Casimir bounds for Ni₆Fe as a six-armed star

Site 1 is Fe³⁺ (s = 5/2); sites 2…7 are Ni²⁺ (s = 1). H = Σ J Sᵢ·Sⱼ over 6 bonds (model values, cm⁻¹):
J = 40 on 1–2, 1–3, 1–4, 1–5, 1–6, 1–7
Bound E₀, the lowest of its 4374 energies, by splitting H into solvable pieces.

Bounds are rounded outwards (lower ones down, upper ones up). Gaps come from the printed bounds.

If H is a sum of pieces, E₀ is at least the sum of their lowest eigenvalues. S(A) sums the spins on the sites A, so S(A)² = Σ s(s+1) + 2Σ Sᵢ·Sⱼ. Two such spins of sizes a and b, coupled to c (written a ⊗ b → c), have S(A)·S(B) = [c(c+1) − a(a+1) − b(b+1)]/2.

Minimizing each bond, E₀ ≥ −6×40×1×(5/2 + 1) = −840. That would need S₁·S(2…7) = −6×3.5 = −21, below its minimum −17.5.

A star is a site with some of its neighbours. A linear program shares the couplings among stars:
  40 S₁·S(2…7) ≥ −40×(5/2)×(6 + 1) = −700
So E₀ ≥ −700.

Any state's mean energy bounds E₀ from above. A collinear state with 2…7 down satisfies every bond and gives −6×100 = −600. In a coupled state Sᵢ acts as gᵢS(A) (projection theorem), with g = 1 at first. Joining A to B adds the energy K times the product S(A)·S(B), where K = Σ J gᵢgⱼ over the bonds between them:
  Align S(2…7) to 6: g = 1/6.
  S₁ with S(2…7), 5/2 ⊗ 6 → 7/2: product (15.75 − 8.75 − 42)/2 = −17.5, K = 6×40×(1/6) = 40, energy −700.
So E₀ ≤ −700, with S = 7/2.

method | certified E₀ | relative gap to −700.00
6 bonds | ≥ −840.00 | 20%
+ 57 stars | ≥ −700.00 | 0
SDP, ⟨O†O⟩ ≥ 0 for O linear in the spins (2 moments, <0.1 s) | ≥ −1004.00 | 43%
SDP, O quadratic (9 moments, <0.1 s) | ≥ −700.001 | <0.001%
collinear | ≤ −600.00 | 14%
coupled | ≤ −700.00 | 0

The bounds meet: E₀ = −700 cm⁻¹ exactly, and the coupled state minimizes every piece of the last split at once.